What does it cost to align the spins of Ac¹³⁺?

The actinium ion Ac¹³⁺ has 76 electrons and a fixed nucleus, with H = Σᵢ(−½∇ᵢ² − 89/rᵢ) + W (continuum, nonrelativistic, atomic units), where W sums 1/rᵢⱼ over 2850 pairs. Bound the lowest energy E(S) at total spin S = 0, 6, 11, 17, 23, 28, 33, 37 and 38, and compare it with the ground state's, E₀.

Bounds, including those on the percentage cost of full polarization, are rounded outwards (lower ones down, upper ones up). Gaps and percentages come from the printed numbers.

The Hartree–Fock determinant [Xe] 4f¹⁴ 5d⁸ ³F gives E₀ ≤ −23676. A multiplet of spin S or more has a component with 38 + S electrons up and 38 − S down, which fill levels separately. Without W, shell n holds n² of each at −3960.5/n²:

S | up, by shell | down, by shell | Σ 1/(2n²) | E(S) ≥
0 | 1 + 4 + 9 + 16 + 8 | 1 + 4 + 9 + 16 + 8 | 108/25 | −34219
6 | 1 + 4 + 9 + 16 + 14 | 1 + 4 + 9 + 16 + 2 | 108/25 | −34219
11 | 1 + 4 + 9 + 16 + 19 | 1 + 4 + 9 + 13 | 3429/800 | −33952
17 | 1 + 4 + 9 + 16 + 25 | 1 + 4 + 9 + 7 | 135/32 | −33417
23 | 1 + 4 + 9 + 16 + 25 + 6 | 1 + 4 + 9 + 1 | 395/96 | −32592
28 | 1 + 4 + 9 + 16 + 25 + 11 | 1 + 4 + 5 | 283/72 | −31134
33 | 1 + 4 + 9 + 16 + 25 + 16 | 1 + 4 | 67/18 | −29484
37 | 1 + 4 + 9 + 16 + 25 + 20 | 1 | 59/18 | −25964
38 | 1 + 4 + 9 + 16 + 25 + 21 | 0 | 67/24 | −22113

This already excludes S = 38 for the ground state. Smearing the 76 electrons to Gaussians of width s lowers their repulsion, and their difference from a screening charge (charges q shaped like exp(−r²/a²)) has a positive Coulomb energy. Dropping that square gives Onsager's inequality W ≥ Σᵢu(rᵢ) − D, with u(r) = maxₛ[Σq erf(r/√(a² + s²))/r − 1/(√(2π)s)] and D = ΣΣqq′/√(π(a² + a′²)). That leaves independent electrons, whose lowest levels we add up. In −½∇² − 89/r + u with no condition on the spin, (q, a) = (3.5, 0.023), (13.8, 0.082), (33, 0.25), (25.4, 0.63) gives D ≤ 8574.59 and, per electron, the lower bounds 1s² −3482.79, 2s² −611.22, 2p⁶ −592.63, 3s² −159.97, 3p⁶ −150.59, 3d¹⁰ −132.62, 4s² −46.19, 4p⁶ −41.82, 4d¹⁰ −33.55, 4f¹⁴ −22.13, 5s² −16.07, 5p⁶ −14.34, 5d⁸ −11.27, so E₀ ≥ −15490.44 − 8574.59 ≥ −24066.

Refitting the screening for each S, and taking a determinant of that spin, brackets each excitation energy:

S | determinant | E(S) ≤ | E(S) ≥ | E(S) − E₀
0 | [Xe] 4f¹⁴ 5d⁸ | −23676 | −24066 | 0 to 390
6 | [Kr] 4d¹⁰ 4f¹⁴ 5s² 5p⁴ 5d⁵ 5f⁴ 6s | −23654 | −24041 | 0 to 412
11 | [Kr] 4d¹⁰ 4f¹¹ 5s 5p³ 5d⁵ 5f⁷ 6s 6p² | −23595 | −23974 | 0 to 471
17 | [Kr] 4d⁸ 4f⁷ 5s 5p³ 5d⁵ 5f⁷ 6s 6p³ 6d⁵ | −23453 | −23817 | 0 to 613
23 | [Ar] 3d¹⁰ 4s² 4p³ 4d⁵ 4f⁷ 5s 5p³ 5d⁵ 5f⁷ 5g⁶ 6s 6p³ 6d⁵ | −23215 | −23561 | 115 to 851
28 | [Ar] 3d⁶ 4s 4p³ 4d⁵ 4f⁷ 5s 5p³ 5d⁵ 5f⁷ 5g⁹ 6s 6p³ 6d⁵ 6f² | −22577 | −22895 | 781 to 1489
33 | [Ne] 3s 3p³ 3d⁵ 4s 4p³ 4d⁵ 4f⁷ 5s 5p³ 5d⁵ 5f⁷ 5g⁹ 6s 6p³ 6d⁵ 6f⁷ | −21703 | −21983 | 1693 to 2363
37 | 1s² 2s 2p³ 3s 3p³ 3d⁵ 4s 4p³ 4d⁵ 4f⁷ 5s 5p³ 5d⁵ 5f⁷ 5g⁹ 6s 6p³ 6d⁵ 6f⁷ 7s 7p³ | −19065 | −19282 | 4394 to 5001
38 | 1s 2s 2p³ 3s 3p³ 3d⁵ 4s 4p³ 4d⁵ 4f⁷ 5s 5p³ 5d⁵ 5f⁷ 5g⁹ 6s 6p³ 6d⁵ 6f⁷ 6g 7s 7p³ | −15472 | −15655 | 8021 to 8594

Here are the certificates for four of these rows. For S = 17, (q, a) = (3.8, 0.024), (15.3, 0.088), (29.8, 0.26), (26.3, 0.81) and D ≤ 7823.43 (the unrounded sum of self-energies near 240, 1061, 1363, 341 and cross terms near 719, 489, 139, 1874, 557, 1040). For S = 23, (q, a) = (3.2, 0.022), (12.4, 0.077), (24.7, 0.21), (34.5, 0.7) and D ≤ 7525.35 (the unrounded sum of self-energies near 186, 797, 1159, 678 and cross terms near 559, 422, 178, 1545, 685, 1316). For S = 33, (q, a) = (3.2, 0.022), (11.5, 0.077), (24.9, 0.27), (35.6, 0.79) and D ≤ 6370.99 (the unrounded sum of self-energies near 186, 685, 916, 640 and cross terms near 519, 332, 163, 1151, 582, 1198). For S = 38, (q, a) = (3.2, 0.035), (12.5, 0.12), (30.9, 0.36), (28.9, 0.96) and D ≤ 5372.21 (the unrounded sum of self-energies near 117, 519, 1058, 347 and cross terms near 361, 308, 109, 1149, 421, 983). Lower bounds on the filled levels:

subshell | S = 17 | S = 23 | S = 33 | S = 38
1s | 1↑ 1↓ −3496.74 | 1↑ 1↓ −3505.67 | 1↑ 1↓ −3551.45 | 1↑ −3651.17
2s | 1↑ 1↓ −625.06 | 1↑ 1↓ −633.00 | 1↑ 1↓ −672.84 | 1↑ −723.66
2p | 3↑ 3↓ −606.44 | 3↑ 3↓ −614.68 | 3↑ 3↓ −656.02 | 3↑ −714.21
3s | 1↑ 1↓ −173.40 | 1↑ 1↓ −179.51 | 1↑ −205.36 | 1↑ −226.85
3p | 3↑ 3↓ −164.06 | 3↑ 3↓ −170.36 | 3↑ −197.44 | 3↑ −221.12
3d | 5↑ 5↓ −146.21 | 5↑ 5↓ −152.89 | 5↑ −183.02 | 5↑ −209.81
4s | 1↑ 1↓ −56.37 | 1↑ 1↓ −60.06 | 1↑ −72.03 | 1↑ −81.29
4p | 3↑ 3↓ −52.03 | 3↑ −55.77 | 3↑ −68.10 | 3↑ −78.02
4d | 5↑ 3↓ −43.90 | 5↑ −47.76 | 5↑ −60.99 | 5↑ −71.62
4f | 7↑ −32.99 | 7↑ −37.12 | 7↑ −51.95 | 7↑ −62.44
5s | 1↑ −21.11 | 1↑ −22.11 | 1↑ −27.00 | 1↑ −30.94
5p | 3↑ −19.21 | 3↑ −20.18 | 3↑ −25.06 | 3↑ −29.16
5d | 5↑ −15.75 | 5↑ −16.66 | 5↑ −21.55 | 5↑ −25.70
5f | 7↑ −11.41 | 7↑ −12.22 | 7↑ −16.99 | 7↑ −20.78
5g | empty | 9↑ −7.72 | 9↑ −11.48 | 9↑ −14.62
6s | 1↑ −9.58 | 1↑ −9.92 | 1↑ −11.37 | 1↑ −13.03
6p | 3↑ −8.78 | 3↑ −9.12 | 3↑ −10.50 | 3↑ −12.15
6d | 5↑ −7.38 | 2↑ −7.71 | 5↑ −8.94 | 5↑ −10.48
6f | empty | empty | 7↑ −7.00 | 7↑ −8.24
6g | empty | empty | empty | 1↑ −5.72
7s | empty | empty | empty | 1↑ −6.69
7p | empty | empty | empty | 3↑ −6.29

So E(17) ≥ −15992.73 − 7823.43 ≥ −23817, E(23) ≥ −16035.24 − 7525.35 ≥ −23561, E(33) ≥ −15611.16 − 6370.99 ≥ −21983 and E(38) ≥ −10282.05 − 5372.21 ≥ −15655. As −23561 > −23676, every ground state of Ac¹³⁺ has S ≤ 22. S = 17 is not excluded: its determinant is 223 above the best one, but its gap is 364. Between neighbouring rows the bounds prove E(23) < E(28), E(28) < E(33), E(33) < E(37) and E(37) < E(38).

Each gap, split by evaluating the steps in the determinant, against its exchange energy X (uncertified):

S | gap | smearing loss | dropped square | the rest | X | gap/X
0 | 390 | 169 | 217 | 4 | 402 | 0.97
6 | 387 | 168 | 216 | 3 | 401 | 0.97
11 | 379 | 164 | 211 | 4 | 398 | 0.95
17 | 364 | 156 | 204 | 4 | 390 | 0.93
23 | 346 | 147 | 196 | 3 | 389 | 0.89
28 | 318 | 134 | 181 | 3 | 376 | 0.85
33 | 280 | 116 | 161 | 3 | 367 | 0.76
37 | 217 | 88 | 128 | 1 | 339 | 0.64
38 | 183 | 67 | 114 | 2 | 317 | 0.58

From S = 0 to 38 the antiparallel pairs, which no Fermi hole keeps apart, go from 1444 to 0, and the smearing loss from 42% to 21% of X. Full polarization costs between 33.8% and 35.8% of the total binding energy.